Replacing the long-range repulsion in an 11-dot piece of the triangular lattice by a short-range lower bound

The dots, with one orbital each, lie on a triangular grid:

 1
   2   3   4
 5       6   7   8
   9  10      11

The 14 nearest-neighbour bonds are 1–2–3–4, 6–7–8, 9–10, 2–5, 3–6, 4–6, 4–7, 5–9, 6–10, 7–11 and 8–11. The Hamiltonian is H = −t Σ hᵢⱼ + U Σ nᵢ↑nᵢ↓ + Σ Vᵢⱼnᵢnⱼ, where hᵢⱼ = Σσ (c†ᵢσ cⱼσ + h.c.) hops along a bond. Here t = 1 and U = 4, so energies are in units of t. The last sum has each pair of dots once. At r spacings apart, Vᵢⱼ is 2/r rounded to 0.01.

E₀ is the lowest energy of this finite extended Hubbard model with three electrons. How much of the repulsion can a short-range model keep, while staying below it as an operator?

Bounds are rounded outwards (lower ones down, upper ones up), and the uniform repulsion W is rounded down. Errors come from the printed numbers.

Up to one-body terms the repulsion is ½Σᵢⱼ Vᵢⱼnᵢnⱼ, with Vᵢᵢ = U. Some of its rows are:
dot 1: 4.00, 2.00, 1.15, 0.76, 1.15, 0.76, 0.58, 0.46, 0.76, 0.67, 0.46
dot 2: 2.00, 4.00, 2.00, 1.00, 2.00, 1.15, 0.76, 0.55, 1.15, 1.00, 0.58
dot 3: 1.15, 2.00, 4.00, 2.00, 1.15, 2.00, 1.15, 0.76, 1.00, 1.15, 0.76
dot 4: 0.76, 1.00, 2.00, 4.00, 0.76, 2.00, 2.00, 1.15, 0.76, 1.00, 1.00
dot 5: 1.15, 2.00, 1.15, 0.76, 4.00, 1.00, 0.67, 0.50, 2.00, 1.15, 0.55
dot 6: 0.76, 1.15, 2.00, 2.00, 1.00, 4.00, 2.00, 1.00, 1.15, 2.00, 1.15

Put xᵢ = nᵢ − ρᵢ, with ρ = (0.13, 0.33, 0.24, 0.3, 0.31, 0.34, 0.43, 0.31, 0.19, 0.12, 0.3) rounded from the density of H's numerical ground state and adjusted so that Σxᵢ = 0; all eigenvalues below are on such neutral vectors. If V − W is positive semidefinite on them, dropping ½x·(V − W)x can only lower the energy. This is Onsager's argument, and it leaves the repulsion W and a one-body potential. The simpler model's ground state, tried in the full H, also gives an upper bound. A uniform on-site W can be as large as V's least eigenvalue, 1.177, whose charge pattern is (0.12, −0.42, 0.45, −0.20, 0.27, −0.43, 0.38, −0.10, −0.25, 0.28, −0.11). With W = 1.17, the dropped term's mean in H's numerical ground state is spread over V's eigenvectors as follows.

eigenvalue v | ⟨x²⟩ along it | ½(v − 1.17)⟨x²⟩
1.177 | 0.2927 | 0.001
1.511 | 0.3252 | 0.055
1.517 | 0.2402 | 0.042
1.907 | 0.2851 | 0.105
2.049 | 0.2945 | 0.129
2.285 | 0.2533 | 0.141
2.746 | 0.1923 | 0.152
4.248 | 0.1483 | 0.228
4.469 | 0.1567 | 0.258
6.521 | 0.0663 | 0.177

A small semidefinite program then chooses, for each of three ranges, a W that is positive semidefinite on neutral vectors and makes that mean nearly least, and V − W ⪰ 0 is checked exactly after rounding. The longest-ranged W is not shown. The table has each entry where some W isn't 0.

dot or pair | V | W on-site | W up to one bond
1 | 4.00 | 2.74 | 2.55
2 | 4.00 | 0.42 | 2.48
3 | 4.00 | 0.93 | 2.42
4 | 4.00 | 1.73 | 2.35
5 | 4.00 | 1.86 | 2.63
6 | 4.00 | 1.34 | 2.33
7 | 4.00 | 0.97 | 2.64
8 | 4.00 | 1.99 | 3.03
9 | 4.00 | 1.05 | 2.69
10 | 4.00 | 1.06 | 2.30
11 | 4.00 | 1.85 | 3.04
1–2 | 2.00 | 0 | 0.77
2–3 | 2.00 | 0 | 0.66
2–5 | 2.00 | 0 | 0.69
3–4 | 2.00 | 0 | 0.67
3–6 | 2.00 | 0 | 0.64
4–6 | 2.00 | 0 | 0.57
4–7 | 2.00 | 0 | 0.60
5–9 | 2.00 | 0 | 0.79
6–7 | 2.00 | 0 | 0.61
6–10 | 2.00 | 0 | 0.55
7–8 | 2.00 | 0 | 0.96
7–11 | 2.00 | 0 | 0.97
8–11 | 2.00 | 0 | 1.19
9–10 | 2.00 | 0 | 0.69

Each interacting model's energy is certified by Cholesky factorization in every spin sector, in about 0.03 s. The best determinant found gives −4.001, which is 0.172 above the last row's upper bound. Errors are measured from that bound, as shares of this correlation energy.

W | largest eigenvalue of V − W | dropped term's mean in H's state | Σ⟨nᵢ↑nᵢ↓⟩ in the simpler model | E₀ ≥ | E₀ ≤ | lower bound's error
none (Hartree) | 6.52 | 2.608 | 0.18 | −7.070 | −3.689 | 1684%
uniform on-site | 5.35 | 1.288 | 0.12 | −5.614 | −3.957 | 838%
on-site | 5.08 | 1.023 | 0.13 | −5.363 | −3.927 | 692%
up to one bond | 2.18 | 0.273 | 0.08 | −4.462 | −4.155 | 168%
up to two bonds | 0.83 | 0.110 | 0.08 | −4.286 | −4.170 | 66%
all of V | 0.00 | 0.000 | 0.08 | −4.174 | −4.173 | –

Cutting V off in the fluctuations x, while keeping the one-body potential, isn't safe. Taking U alone or U and the bonds' Vᵢⱼ as W leaves least eigenvalues of −2.82 and −2.95 in V − W, and gives energies of about −2.338 and −3.865, both above E₀.